Keeping one direction of a positive remainder for a well between two plateaus

(a) A particle on the line has H = −d²/dx² + V with V = 8 tanh⁴x − (1/4) tanh x (ħ²/2m = 1). E₀ is its lowest energy. Compare V with a solvable potential, then improve that bound by the Cauchy–Schwarz inequality.
(b) As in (a), with V = 12 tanh⁴x − (1/4) tanh x.
(c) As in (a), with V = 20 tanh⁴x − (1/4) tanh x.

Bounds are rounded outwards (lower ones down, upper ones up). Percentages come from the rounded numbers as printed.

(a) Put t = tanh x ∈ (−1, 1), so that t′ = 1 − t² and V = 8t⁴ − t/4, which tends to 33/4 on the left and 31/4 on the right.

With the Rosen–Morse potential V₀ = 6t², H₀ has levels eₙ = 6 − (2 − n)² while 2 − n > 0, and a continuum from 6. It has φ = sech²x at energy e₀ = 2 and a gap Δ = 3 above it. The remainder P = V − V₀ + 4/3 is nonnegative,
  V − V₀ + 4/3 = 8t⁴ − 6t² − t/4 + 4/3 = 8(t² − 2/5)² + (2/5)(t − 5/16)² + 137/9600 ≥ 0
and dropping it gives E₀ ≥ 2 − 4/3 = 2/3.

Keep instead P ≥ |Pφ⟩⟨Pφ|/⟨P⟩ and H₀ ≥ e₀ + Δ(1 − |φ⟩⟨φ|). Their sum exceeds e₀ by at least the lower eigenvalue δ of a 2 × 2 matrix on the span of φ and Pφ, with trace Δ + ⟨P²⟩/⟨P⟩ and determinant Δ⟨P⟩. Averaging over the normalized φ², (n + 4)⟨tⁿ⁺¹⟩ = n⟨tⁿ⁻¹⟩, so ⟨t⟩ = 0, ⟨t²⟩ = 1/5, ⟨t³⟩ = 0, ⟨t⁴⟩ = 3/35, ⟨t⁵⟩ = 0, ⟨t⁶⟩ = 1/21 and ⟨t⁸⟩ = 1/33. Then
  ⟨P⟩ = ⟨8t⁴ − 6t² − t/4 + 4/3⟩ = 24/35 − 6/5 + 4/3 = 86/105
  ⟨P²⟩ = ⟨64t⁸ − 96t⁶ − 4t⁵ + 172t⁴/3 + 3t³ − 255t²/16 − 2t/3 + 16/9⟩ = 64/33 − 32/7 + 172/35 − 51/16 + 16/9 = 48373/55440
  trace = 3 + (48373/55440)/(86/105) = 184597/45408 and determinant = 86/35
so E₀ ≥ 2/3 + δ = 2/3 + 184597/90816 − √((184597/90816)² − 86/35) > 1.405. From above, φ itself gives E₀ ≤ 2/3 + 86/105 = 52/35 < 1.486.

So 1.405 ≤ E₀ ≤ 1.486, a gap of 5.4% of the zero-point energy (1.51). Numerically (uncertified) E₀ ≈ 1.4684. On the same scale the lower bounds 0.666 and 1.405 miss it by 53% and 4.2%, and the upper by 1.2%. The projection recovers 92% of what dropping P lost.

(b) Put t = tanh x ∈ (−1, 1), so that t′ = 1 − t² and V = 12t⁴ − t/4, which tends to 49/4 on the left and 47/4 on the right.

With the Rosen–Morse potential V₀ = 35t²/4, H₀ has levels eₙ = 35/4 − (5/2 − n)² while 5/2 − n > 0, and a continuum from 35/4. It has φ = (sech x)^(5/2) at energy e₀ = 5/2 and a gap Δ = 4 above it. The remainder P = V − V₀ + 7/4 is nonnegative,
  V − V₀ + 7/4 = 12t⁴ − 35t²/4 − t/4 + 7/4 = 12(t² − 3/8)² + (1/4)(t − 1/2)² ≥ 0
and dropping it gives E₀ ≥ 5/2 − 7/4 = 3/4.

Averaging over the normalized φ², (n + 5)⟨tⁿ⁺¹⟩ = n⟨tⁿ⁻¹⟩, so ⟨t⟩ = 0, ⟨t²⟩ = 1/6, ⟨t³⟩ = 0, ⟨t⁴⟩ = 1/16, ⟨t⁵⟩ = 0, ⟨t⁶⟩ = 1/32 and ⟨t⁸⟩ = 7/384. Then
  ⟨P⟩ = ⟨12t⁴ − 35t²/4 − t/4 + 7/4⟩ = 3/4 − 35/24 + 7/4 = 25/24
  ⟨P²⟩ = ⟨144t⁸ − 210t⁶ − 6t⁵ + 1897t⁴/16 + 35t³/8 − 489t²/16 − 7t/8 + 49/16⟩ = 21/8 − 105/16 + 1897/256 − 163/32 + 49/16 = 369/256
  trace = 4 + (369/256)/(25/24) = 4307/800 and determinant = 25/6
so E₀ ≥ 3/4 + δ = 3/4 + 4307/1600 − √((4307/1600)² − 25/6) > 1.687. From above, φ itself gives E₀ ≤ 3/4 + 25/24 = 43/24 < 1.792.

So 1.687 ≤ E₀ ≤ 1.792, a gap of 5.8% of the zero-point energy (1.80). Numerically (uncertified) E₀ ≈ 1.7682. On the same scale the lower bounds 0.750 and 1.687 miss it by 57% and 4.5%, and the upper by 1.3%. The projection recovers 92% of what dropping P lost.

(c) Put t = tanh x ∈ (−1, 1), so that t′ = 1 − t² and V = 20t⁴ − t/4, which tends to 81/4 on the left and 79/4 on the right.

With the Rosen–Morse potential V₀ = 12t², H₀ has levels eₙ = 12 − (3 − n)² while 3 − n > 0, and a continuum from 12. It has φ = sech³x at energy e₀ = 3 and a gap Δ = 5 above it. The remainder P = V − V₀ + 2 is nonnegative,
  V − V₀ + 2 = 20t⁴ − 12t² − t/4 + 2 = (t − 11/20)²[20(t + 11/20)² + 109/5010] + (196/2505)(t − 809/560)² ≥ 0
and dropping it gives E₀ ≥ 3 − 2 = 1.

Averaging over the normalized φ², (n + 6)⟨tⁿ⁺¹⟩ = n⟨tⁿ⁻¹⟩, so ⟨t⟩ = 0, ⟨t²⟩ = 1/7, ⟨t³⟩ = 0, ⟨t⁴⟩ = 1/21, ⟨t⁵⟩ = 0, ⟨t⁶⟩ = 5/231 and ⟨t⁸⟩ = 5/429. Then
  ⟨P⟩ = ⟨20t⁴ − 12t² − t/4 + 2⟩ = 20/21 − 12/7 + 2 = 26/21
  ⟨P²⟩ = ⟨400t⁸ − 480t⁶ − 10t⁵ + 224t⁴ + 6t³ − 767t²/16 − t + 4⟩ = 2000/429 − 800/77 + 32/3 − 767/112 + 4 = 33487/16016
  trace = 5 + (33487/16016)/(26/21) = 397901/59488 and determinant = 130/21
so E₀ ≥ 1 + δ = 1 + 397901/118976 − √((397901/118976)² − 130/21) > 2.109. From above, φ itself gives E₀ ≤ 1 + 26/21 = 47/21 < 2.239.

So 2.109 ≤ E₀ ≤ 2.239, a gap of 5.8% of the zero-point energy (2.24). Numerically (uncertified) E₀ ≈ 2.2111. On the same scale the lower bounds 1.000 and 2.109 miss it by 54% and 4.6%, and the upper by 1.2%. The projection recovers 92% of what dropping P lost.